Gap of a valence-bond solid of spins 3/2, 1 and 2

An infinite chain repeats the sites A, B, C, D, E, F, of spins 3/2, 1, 3/2, 3/2, 3/2, 2. H = Σhᵢ has 2P(5/2) on AB, 3P(5/2) on BC, 3P(2) + 3P(3) on CD, 3P(3) on DE, 3P(5/2) + P(7/2) on EF and P(5/2) + P(7/2) on FA, where P(J) projects two neighbours on total spin J. Bound the bulk gap Δ.

All bounds are rounded outwards (lower ones down, upper ones up). The percentage width comes from the printed bounds, as does the percentage after “at least”, which is rounded down.

The ground state Ω has n = 1, 1, 2, 1, 2, 2 spin-½ singlets on AB, BC, CD, DE, EF, FA, which caps J at 3/2, 3/2, 1, 2, 3/2, 3/2, and is unique by the AKLT argument. With x = Sᵢ·Sᵢ₊₁:
AB: J = 1/2, 3/2, 5/2 has x = −5/2, −1, 3/2, so h = (2x + 5)(x + 1)/10
BC: J = 1/2, 3/2, 5/2 has x = −5/2, −1, 3/2, so h = 3(2x + 5)(x + 1)/20
CD: J = 0, 1, 2, 3 has x = −15/4, −11/4, −3/4, 9/4, so h = −(4x + 15)(4x + 11)(x − 3)/120
DE: J = 0, 1, 2, 3 has x = −15/4, −11/4, −3/4, 9/4, so h = (4x + 15)(4x + 11)(4x + 3)/1920
EF: J = 1/2, 3/2, 5/2, 7/2 has x = −9/2, −3, −1/2, 3, so h = −(2x + 9)(x + 3)(25x − 82)/630
FA: J = 1/2, 3/2, 5/2, 7/2 has x = −9/2, −3, −1/2, 3, so h = −(2x + 9)(x + 3)(x − 4)/90

Upper bounds. The single mode ΣuᵢSᵢᶻΩ is orthogonal to Ω. Sᵢᶻ raises a bond's total spin J by at most 1, so the bond costs K|uᵢ − uᵢ₊₁|², with K the product of the top J's probability, the mean squared matrix element and the first penalty. Correlations are ⟨SᵢᶻSⱼᶻ⟩ = (Sᵢ+1)(Sⱼ+1)/3 times −n/(n+2) for each bond between.
bond | J: probability | squared element | K | −n/(n+2)
AB | 1/2: 4/9, 3/2: 5/9 | 3/2 → 5/2: 3/10 | 1/3 | −1/3
BC | 1/2: 4/9, 3/2: 5/9 | 3/2 → 5/2: 3/10 | 1/2 | −1/3
CD | 0: 3/8, 1: 5/8 | 1 → 2: 2/3 | 5/4 | −1/2
DE | 0: 1/6, 1: 5/12, 2: 5/12 | 2 → 3: 7/20 | 7/16 | −1/3
EF | 1/2: 1/2, 3/2: 1/2 | 3/2 → 5/2: 7/10 | 21/20 | −1/2
FA | 1/2: 1/2, 3/2: 1/2 | 3/2 → 5/2: 7/10 | 7/20 | −1/2
For uᵢ = (−1)ⁱ a cell has energy 941/60 and squared norm 3295/129, so Δ ≤ 0.615. Multiplying uᵢ by 4, 0, 0, 1, 0, 2 on A, B, C, D, E, F changes these to 5717/240 and 140443/2580, so Δ ≤ 0.438. Optimizing a plane wave that alters Ω's matrix-product tensors on 1, 2, 3 sites (22, 81, 296 parameters, 0.3 s) gives Δ ≤ 0.410, 0.376, 0.372 at a phase per cell of 0. On 2 sites, waves with Sᶻ = 0, 1, 2 give 0.376, 0.376, 0.882.

On three sites the penalized spins of the two bonds overlap by 6j symbols. The lowest sectors of h₁ + h₂ with several states in which both bonds can be penalized:
sites | total spin | bond spins | overlaps | least nonzero level
ABC | 1 | 5/2 × 5/2 | [[1/10]] | 50E² − 250E + 297 = 0, E = (25 − √31)/10
ABC | 2 | 5/2 × 5/2 | [[3/10]] | 50E² − 250E + 273 = 0, E = (25 − √79)/10
ABC | 3 | 5/2 × 5/2 | [[3/5]] | 25E² − 125E + 96 = 0, E = (25 − √241)/10
BCD | 1 | 5/2 × 2 | [[√5/10]] | 20E² − 120E + 171 = 0, E = (30 − 3√5)/10
BCD | 2 | 5/2 × 2,3 | [[√35/10,√2/10]] | (E − 3)(100E² − 600E + 567) = 0, E = (30 − 3√37)/10
BCD | 3 | 5/2 × 2,3 | [[2√5/5,√5/5]] | 3
CDE | 3/2 | 2,3 × 3 | [[√35/20], [1/20]] | 21/10
CDE | 5/2 | 2,3 × 3 | [[√10/5], [1/5]] | (E − 3)(25E² − 150E + 126) = 0, E = (15 − 3√11)/5
CDE | 7/2 | 2,3 × 3 | [[√3/2], [1/2]] | 3
DEF | 2 | 3 × 5/2,7/2 | [[3√21/35,√7/35]] | 175E³ − 1225E² + 2379E − 1323 = 0, E = 0.9870
DEF | 3 | 3 × 5/2,7/2 | [[9√7/35,√70/35]] | 175E³ − 1225E² + 1866E − 756 = 0, E = 0.6767
DEF | 4 | 3 × 5/2,7/2 | [[√35/7,√14/7]] | 7E² − 49E + 54 = 0, E = (49 − √889)/14
EFA | 1 | 5/2 × 5/2 | [[3/10]] | 100E² − 400E + 273 = 0, E = (20 − √127)/10
EFA | 2 | 5/2,7/2 × 5/2,7/2 | [[47/70,4√3/35], [4√3/35,1/35]] | 2500E⁴ − 15000E³ + 26225E² − 17250E + 3528 = 0, E = 0.3767
EFA | 3 | 5/2,7/2 × 5/2,7/2 | [[23/35,6√10/35], [6√10/35,1/7]] | 175E³ − 1050E² + 1664E − 768 = 0, E = 0.8693
FAB | 3/2 | 5/2 × 5/2 | [[3/10]] | 50E² − 150E + 91 = 0, E = (15 − √43)/10
FAB | 5/2 | 5/2,7/2 × 5/2 | [[6√14/35], [1/√35]] | (E − 1)(25E² − 75E + 28) = 0, E = (15 − √113)/10
FAB | 7/2 | 5/2,7/2 × 5/2 | [[3√105/35], [2√70/35]] | 1
Over all sectors, listed or not, the nonzero levels are at least 0.9475 on ABC; 1.1751 on BCD; 1.01 on CDE; 0.6767 on DEF; 0.3766 on EFA; 0.4369 on FAB. As H² ≥ Σ(hᵢ + hᵢ₊₁)² − Σhᵢ², and h² is at most its largest weight times h, H² ≥ γH holds with γ, set by EF, equal to 0.6767 + 0.3766 − 3, which is not positive.

Lower bounds. Let εₘ be the least nonzero level of m consecutive terms with open ends. Terms more than 1 apart commute, so their products are ≥ 0, and ‖h‖ ≤ 3. Squaring the block and adding its translates, as Knabe did, then gives Δ ≥ (mεₘ − 3)/(m − 1), which no length below makes positive. Gosset and Mozgunov's weights j(m + 1 − j) on the terms give (28/27)(ε₆ − 9/28) at m = 6. More flexibly, a semidefinite program makes Σᵢⱼhᵢhⱼ/(m − |i − j|) − γΣhᵢ/m + Y⊗1 − 1⊗Y ≥ 0 on the block, where Y acts on the excited states of m − 1 terms, within each total spin. Over all translates Y cancels and only distant products are missing, so H² ≥ γH and Δ ≥ γ.
m | largest matrix | εₘ ≥ | its total spin and sites | Gosset–Mozgunov | unknowns in Y | γ | seconds
2 | 4 | 0.3766 | 2, EFA | none | 9 | fails (≈ −0.74) | 0.07
3 | 12 | 0.3490 | 2, EFAB | none | 96 | 0.232 | 0.4
4 | 40 | 0.3517 | 1/2, EFABC | none | 1030 | 0.350 | 1
5 | 110 | 0.3552 | 2, EFABCD | none | – | not run | 0.3
6 | 451 | 0.3554 | 1/2, EFABCDE | 0.0352 | – | not run | 2

What mattered at m = 4. Each version of that inequality is limited by a worst block state (uncertified), whose products at distance 0, 1, … add up to about the best γ, in units of its energy. With Y = 0 it has 13, 26, 52, 9% of its energy on successive terms, whereas Y forces equal shares, on average over where the block starts.
version | % of its energy in the leading parts of h | products by distance | γ
Y = 0 | FA(5/2): 50, EF(5/2): 23, DE(3): 13, AB(5/2): 10, the rest: 4 | 1.8148, −2.0004, 0.1993, 0.0034 | 0.0169
no products beyond distance 1 | FA(5/2): 35, EF(5/2): 18, DE(3): 17, AB(5/2): 11, the rest: 19 | 2.127, −2.147 | none
full | FA(5/2): 64, EF(5/2): 13, AB(5/2): 12, DE(3): 5, the rest: 6 | 1.574, −1.364, 0.132, 0.009 | 0.350

So 0.350 ≤ Δ ≤ 0.372, a width of 5.9% of the upper bound. The bound from the best explicit u above is too high by at least 17%.